Lower bounds from smaller clusters, for a negative biexciton with hole masses 3 and 1 and electron mass 1

Five point charges move in continuous three-dimensional space, with H = Σ pᵢ²/2mᵢ + Σᵢ<ⱼ qᵢqⱼ/rᵢⱼ and ħ = 1. Particles 1 to 5 have charges +1, +1, −1, −1, −1 and masses 3, 1, 1, 1, 1. E is the bottom of the spectrum, at zero total momentum. No exclusion principle is imposed, as if identical particles were bosons or all had different internal states. Labels such as 13 name groups of particles. Bound E by splitting H.

Bounds are rounded outwards (lower ones down, upper ones up). Gaps, and percentages of them, come from the printed numbers.

If H is split into pieces, E is at least the sum of their ground energies. An attraction −g/r with kinetic energy νk²/2, where the momentum k is conjugate to the separation, has the ground energy −g²/(2ν). An isolated pair has ν = 1/mᵢ + 1/mⱼ:
attracting pairs | g | ν | energy alone
13, 14, 15 | 1 | 4/3 | −0.375
23, 24, 25 | 1 | 2 | −0.25

Drop the repulsions (12, 34, 35, 45) and divide each particle's kinetic energy equally among its attractions. Rounded down, the pairs get ν₁₃ = ν₁₄ = ν₁₅ = 11/18; ν₂₃ = ν₂₄ = ν₂₅ = 5/6, so E ≥ −½[3 × 1/(11/18) + 3 × 1/(5/6)] ≥ −4.2546. Better, particle 1 gives 1/3 to 13, 1/3 to 14 and 1/3 to 15; 2 gives 1/3 to 23, 1/3 to 24 and 1/3 to 25; 3 gives 0.61 to 13 and 0.39 to 23; 4 gives 0.61 to 14 and 0.39 to 24; 5 gives 0.61 to 15 and 0.39 to 25. Then ν₁₃ = ν₁₄ = ν₁₅ = 0.7211; ν₂₃ = ν₂₄ = ν₂₅ = 0.7233, and E ≥ −½[3 × 1/0.7211 + 3 × 1/0.7233] ≥ −4.1540.

At zero total momentum p₁ can be eliminated, and any combination Σcₙpₙ with cⱼ − cᵢ = 1 (and c₁ = 0) is conjugate to the separation of i and j. A semidefinite program picks
k₁₃ = 0.354p₂ + p₃ + 0.204p₄ + 0.204p₅, ν₁₃ = 0.972
k₁₄ = 0.354p₂ + 0.204p₃ + p₄ + 0.204p₅, ν₁₄ = 0.972
k₁₅ = 0.354p₂ + 0.204p₃ + 0.204p₄ + p₅, ν₁₅ = 0.972
k₂₃ = −0.531p₂ + 0.469p₃ − 0.109p₄ − 0.109p₅, ν₂₃ = 1.141
k₂₄ = −0.531p₂ − 0.109p₃ + 0.469p₄ − 0.109p₅, ν₂₄ = 1.141
k₂₅ = −0.531p₂ − 0.109p₃ − 0.109p₄ + 0.469p₅, ν₂₅ = 1.141
To three decimals, Σνk² is 1.331p₂² + 1.331p₃² + 1.331p₄² + 1.331p₅² + 0.665p₂·p₃ + 0.665p₂·p₄ + 0.665p₂·p₅ + 0.668p₃·p₄ + 0.668p₃·p₅ + 0.668p₄·p₅, and twice the kinetic energy is 1.333p₂² + 1.333p₃² + 1.333p₄² + 1.333p₅² + 0.667p₂·p₃ + 0.667p₂·p₄ + 0.667p₂·p₅ + 0.667p₃·p₄ + 0.667p₃·p₅ + 0.667p₄·p₅. Unrounded, the latter minus the former is positive semidefinite. So E ≥ −½[3 × 1/0.972 + 3 × 1/1.141] ≥ −2.8579.

A triple can also keep part of a repulsion. Each takes a positive part of the kinetic form, which fixes its three ν (rounded here, with their shares of the isolated values; the rest of each is spent in triples that lack that pair). Its energy is at least inf (hφ)/φ for its Hamiltonian h and any φ > 0 (Barta). Here log φ is a polynomial of 255 terms in compactified distances, and Bernstein expansions verify the infimum. With optimized shares:
134 (and likewise 135, 145): potential −0.37/r₁₃ − 0.37/r₁₄ + 0.51/r₃₄, with ν₁₃ = 0.4186 (31%), ν₁₄ = 0.4186 (31%), ν₃₄ < 0.0001. Its pair 13 alone would have −0.1635, and the triple is above −0.16376.
234 (and likewise 235, 245): potential −0.355/r₂₃ − 0.355/r₂₄ + 0.49/r₃₄, with ν₂₃ = 0.5514 (28%), ν₂₄ = 0.5514 (28%), ν₃₄ < 0.0001. Its pair 23 alone would have −0.1143, and the triple is above −0.11444.
123 (and likewise 124, 125): potential −0.26/r₁₃ − 0.29/r₂₃ + (1/3)/r₁₂, with ν₁₃ = 0.3811 (29%), ν₂₃ = 0.4742 (24%), ν₁₂ = 0.0102 (0.77%). Its pair 23 alone would have −0.08868, and the triple is above −0.08932.
So E ≥ −3 × 0.16376 − 3 × 0.11444 − 3 × 0.08932 ≥ −1.1026.

From above, 300 correlated Gaussians give E ≤ −0.6956, in ball arithmetic. Relative to that energy:
pieces | E ≥ | gap | seconds
pairs, equal shares | −4.2546 | 512% | –
pairs, tuned shares | −4.1540 | 497% | –
pairs, mixed momenta | −2.8579 | 311% | 0.02
triples | −1.1026 | 59% | 54
Thus −1.1026 ≤ E ≤ −0.6956, from the row for triples. Triples close 81% of the gap that pairs leave.

The rest is uncertified. The triples' own trial energies add up to −1.0995, so up to about 0.76% of their gap comes from bounding them, and the rest from the splitting. With the repulsions dropped, the best triples would give about −2.75. In the Gaussian state the repulsion is 0.295 (12) and 0.720 (34, 35, 45), or 47% of the pairs' gap of 2.1623. Each triple's mean in that state exceeds its bound. The last column is the loss, relative to |E|, of the best splitting without that triple and its copies.
triple | mean | excess, over all copies | loss without it
134 (×3) | −0.11052 | 0.15972 | 64%
234 (×3) | −0.06160 | 0.15852 | 54%
123 (×3) | −0.05975 | 0.08871 | 31%

The relaxations' optimal ⟨1/r⟩, beside the Gaussian state's:
pairs | coupling | pairs' optimum | triples' optimum | Gaussians
12 | +1 | dropped | 0.094 | 0.295
13, 14, 15 | −1 | 1.03 | 0.44 | 0.449
23, 24, 25 | −1 | 0.876 | 0.32 | 0.353
34, 35, 45 | +1 | dropped | under 0.002 | 0.240